Completing the square for a particle on the 4-sphere

(a) A particle on the unit 4-sphere has H = −∇² + V with V = 2 cos θ − 2 cos²θ (ħ²/2m = 1), where θ is the angle from a pole. E₀ is its lowest energy. Bound E₀ from below by factorizing H, and from above by a trial state.
(b) As in (a), with V = 10 cos θ − 2 cos²θ.

Bounds are rounded outwards (lower ones down, upper ones up). Gaps, and the percentages by which bounds miss, come from the rounded numbers as printed.

(a) The ground state has no node, so work among functions of θ alone. Here ∇²ψ = ψ″ + 3ψ′ cot θ, with weight sin³θ. With c = cos θ ∈ [−1, 1], V = 2c − 2c².

For real W(θ), integrating ‖ψ′ + Wψ‖² by parts gives H = A†A + U, with A = d/dθ + W and U = V + div W − W², where div W = W′ + 3W cot θ. As A†A ≥ 0, E₀ ≥ inf U, and a number lies under U if the difference can be written with no negative term.

With W = ac sin θ, U = a²c⁴ + (−a² + 5a − 2)c² + 2c − a, and inf U is largest near a = 0.855. For W = c sin θ,
  div W = 5c² − 1 and W² = c² − c⁴
  U = c⁴ + 2c² + 2c − 1
  U + 3/2 = c⁴ + 2c² + 2c + 1/2 = 2(c + 1/2)² + c⁴ ≥ 0
so E₀ ≥ −3/2 = −1.5.

With W = (bc + a) sin θ, U = b²c⁴ + 2abc³ + (a² − b² + 5b − 2)c² + (−2ab + 4a + 2)c − a² − b, and inf U is largest near a = −0.541 and b = 0.361. For W = (7c/20 − 53/100) sin θ,
  div W = 7c²/4 − 53c/25 − 7/20 and W² = −49c⁴/400 + 371c³/1000 − 99c²/625 − 371c/1000 + 2809/10000
  U = 49c⁴/400 − 371c³/1000 − 229c²/2500 + 251c/1000 − 6309/10000
  U + 11/15 = (c + 1/2)²[(1 − c)(371/1000 − 49c/400) + 11/40000] + (31c/10000 + 923/96000) ≥ 0
so E₀ ≥ −11/15 > −0.734.

Upper bound. The mean energy of any trial state is at least E₀. Take ψ = 1 − c/2, so that ψ′ = (1/2) sin θ. Averaging over the normalized measure, ⟨cⁿ⁺²⟩/⟨cⁿ⟩ = (n + 1)/(n + 5) and odd moments vanish, so ⟨c²⟩ = 1/5 and ⟨c⁴⟩ = 3/35. Then
  norm = ⟨c²/4 − c + 1⟩ = 1/20 + 1 = 21/20
  kinetic = ⟨−c²/4 + 1/4⟩ = −1/20 + 1/4 = 1/5
  potential = ⟨−c⁴/2 + 5c³/2 − 4c² + 2c⟩ = −3/70 − 4/5 = −59/70
and E₀ ≤ (1/5 − 59/70)/(21/20) = −30/49 < −0.612.

A more flexible state does better. Take ψ = 1 − 5c/8 + 3c²/8, so that ψ′ = (5/8 − 3c/4) sin θ. With ⟨c⁶⟩ = 1/21 as well,
  norm = ⟨9c⁴/64 − 15c³/32 + 73c²/64 − 5c/4 + 1⟩ = 27/2240 + 73/320 + 1 = 1389/1120
  kinetic = ⟨−9c⁴/16 + 15c³/16 + 11c²/64 − 15c/16 + 25/64⟩ = −27/560 + 11/320 + 25/64 = 211/560
  potential = ⟨−9c⁶/32 + 39c⁵/32 − 103c⁴/32 + 153c³/32 − 9c²/2 + 2c⟩ = −3/224 − 309/1120 − 9/10 = −333/280
and E₀ ≤ (211/560 − 333/280)/(1389/1120) = −910/1389 < −0.655.

So −0.734 ≤ E₀ ≤ −0.655, a gap of 2.4% of the zero-point energy (3.34). Numerically (uncertified) E₀ ≈ −0.6575. On the same scale the lower bounds −1.500 and −0.734 miss it by 25% and 2.3%, and the upper bounds −0.612 and −0.655 by 1.4% and 0.075%. In the numerical state, and for the last W, ⟨A†A⟩ makes up 1% of E₀ + 11/15 and ⟨U + 11/15⟩ the other 99%.

(b) With c = cos θ ∈ [−1, 1], V = 10c − 2c².

With W = a sin θ, U = (a² − 2)c² + (4a + 10)c − a², and inf U is largest near a = −1.95. For W = −(23/12) sin θ,
  div W = −23c/3 and W² = 529/144 − 529c²/144
  U = 241c²/144 + 7c/3 − 529/144
  U + 9/2 = 241c²/144 + 7c/3 + 119/144 = (241/144)(c + 168/241)² + 455/34704 ≥ 0
so E₀ ≥ −9/2 = −4.5.

Upper bound. Take ψ = 1 − 2c, so that ψ′ = 2 sin θ. Averaging over the normalized measure, ⟨cⁿ⁺²⟩/⟨cⁿ⟩ = (n + 1)/(n + 5) and odd moments vanish, so ⟨c²⟩ = 1/5 and ⟨c⁴⟩ = 3/35. Then
  norm = ⟨4c² − 4c + 1⟩ = 4/5 + 1 = 9/5
  kinetic = ⟨−4c² + 4⟩ = −4/5 + 4 = 16/5
  potential = ⟨−8c⁴ + 48c³ − 42c² + 10c⟩ = −24/35 − 42/5 = −318/35
and E₀ ≤ (16/5 − 318/35)/(9/5) = −206/63 < −3.26.

A more flexible state does better. Take ψ = 1 − 3c + 3c², so that ψ′ = (3 − 6c) sin θ. With ⟨c⁶⟩ = 1/21 as well,
  norm = ⟨9c⁴ − 18c³ + 15c² − 6c + 1⟩ = 27/35 + 3 + 1 = 167/35
  kinetic = ⟨−36c⁴ + 36c³ + 27c² − 36c + 9⟩ = −108/35 + 27/5 + 9 = 396/35
  potential = ⟨−18c⁶ + 126c⁵ − 210c⁴ + 162c³ − 62c² + 10c⟩ = −6/7 − 18 − 62/5 = −1094/35
and E₀ ≤ (396/35 − 1094/35)/(167/35) = −698/167 < −4.17.

So −4.50 ≤ E₀ ≤ −4.17, a gap of 4.3% of the zero-point energy (7.67). Numerically (uncertified) E₀ ≈ −4.334. On the same scale the lower bound misses it by 2.2%, and the upper bounds −3.26 and −4.17 by 14% and 2.1%. In the numerical state, ⟨A†A⟩ makes up 7% of E₀ + 9/2 and ⟨U + 9/2⟩ the other 93%.